Local energies of the spin-1 Ising comb with single-ion anisotropy and a field along x

Each cell n ∈ ℤ has spins aₙ and bₙ of length 1 (ħ = 1), and

H = Σₙ [aᶻₙaᶻₙ₊₁ + aᶻₙbᶻₙ + 2 [(aᶻₙ)² + (bᶻₙ)²] − aˣₙ − bˣₙ].

Bound the ground-state energy per cell, e, by Barta's inequality with Jastrow functions.

Bounds are rounded outwards (lower ones down, upper ones and ⟨H⟩ up), but values after ≈ are rounded to the nearest. Gaps come from the printed bounds.

No off-diagonal element in the z basis is positive. The ground state is then nonnegative, so for any ψ > 0, e is an average of the local energy Hψ/ψ per cell over configurations, and at least its minimum. For spins of length s and z component m, put ψ = φ Π √binomial(2s, s + m). A step from m to m ± 1 then contributes s ∓ m in place of a square root. A pattern lists the sites in the order a₁, b₁, a₂, … and repeats. In patterns, +, 0 and − are m = 1, 0 and −1.

For φ = 1 the local energy is 4 on ++, 1 on +0, 2 on +−, 0 on 0+, −2 on 00, −1 on +000 and −0.5 on +0−+, and a search of all patterns finds nothing lower than −2.

For φ = Πₙ u^((aᶻₙ)² + (bᶻₙ)²), lowering aᶻₙ multiplies φ by u^(−2aᶻₙ + 1); lowering bᶻₙ, by u^(−2bᶻₙ + 1) (with the values before the move).

pattern | local energy | at u = 5/8
++ | 6 − 2u⁻¹ | 2.8000
+0 | 3 − u⁻¹ − u | 0.7750
+− | 4 − 2u⁻¹ | 0.8000
0+ | 2 − u⁻¹ − u | −0.2250
00 | −2u | −1.2500
+0−+ | 1.5 − 1.5u⁻¹ − 0.5u | −1.2125
+0−0 | 1 − u⁻¹ − u | −1.2250
+−−+ | 2 − 2u⁻¹ | −1.2000

Each piece of the local energy depends on at most three consecutive spins, so a configuration is a path through overlapping words, and the lowest is a cycle. The table shows a few, including the lowest from a search of them all, the pattern 00, so e ≥ −1.25.

For φ = Πₙ u^((aᶻₙ)²) v^(aᶻₙbᶻₙ) w^((bᶻₙ)²) t^(bᶻₙaᶻₙ₊₁), lowering aᶻₙ multiplies φ by u^(−2aᶻₙ + 1) v^(−bᶻₙ) t^(−bᶻₙ₋₁); lowering bᶻₙ, by v^(−aᶻₙ) w^(−2bᶻₙ + 1) t^(−aᶻₙ₊₁).

pattern | local energy | at u = 5/8, v = 7/8, w = 3/7, t = 9/8
++ | 6 − u⁻¹v⁻¹t⁻¹ − v⁻¹w⁻¹t⁻¹ | 2.0042
+0 | 3 − u⁻¹ − 0.5(v⁻¹wt⁻¹ + vwt) | 0.9714
+− | 4 − u⁻¹vt − vw⁻¹t | 0.1281
0+ | 2 − w⁻¹ − 0.5(uv⁻¹t⁻¹ + uvt) | −0.9584
00 | −w − u | −1.0536
++−− | 4 − u⁻¹v⁻¹t − v⁻¹w⁻¹t | −1.0571
+0−0 | 1 − u⁻¹ − 0.5(v⁻¹wt + vwt⁻¹) | −1.0422
+−−+ | 2 − u⁻¹vt⁻¹ − vw⁻¹t⁻¹ | −1.0593

With words of three spins, the search finds no cycle below the pattern +−−+, so e ≥ −143/135 ≈ −1.0593.

A matrix-product state of bond dimension 16 gives e ≤ −0.8382. Each row below optimizes one factor for every product of z components of its type and of even degree. Distances count places in the order above. The factors printed above were simplified, so a row of the same type can do better. A gap is the distance to −0.8382 as a fraction of that bound's depth below the infinite-temperature energy of 8/3.

products | factors | e ≥ | gap | some lowest patterns | ⟨H⟩ in ψ | time
one site | 2 | −1.237 | 11% | 00, +−−+ | −0.683 | 0.01 s
pairs, distance ≤ 1 | 4 | −1.053 | 6.1% | 00, ++−−, +0−0 | −0.756 | 0.02 s
pairs, distance ≤ 2 | 6 | −0.883 | 1.3% | 00, +0−0, +−−+ | −0.8362 | 0.02 s
pairs, distance ≤ 3 | 8 | −0.881 | 1.2% | +−, 00, ++−0 | −0.8364 | 0.08 s
pairs, distance ≤ 4 | 10 | −0.871 | 0.94% | 00, +0−0, +0−+−−+− | not computed | 0.5 s
degree ≤ 4, distance ≤ 1 | 6 | −1.043 | 5.8% | 00, ++−−, +0−0 | −0.754 | 0.01 s
degree ≤ 4, distance ≤ 2 | 16 | −0.8457 | 0.21% | +0, 00, +00+ | −0.83801 | 0.1 s

So local energies and that state give −0.8457 ≤ e ≤ −0.8382. The lower bound comes from the optimized factors of the row “degree ≤ 4, distance ≤ 2”, by a separate certificate that is not printed. For comparison, locally translation-invariant density matrices on four spins give e ≥ −0.8448 (0.04 s). Altogether, with those density matrices, −0.8448 ≤ e ≤ −0.8382.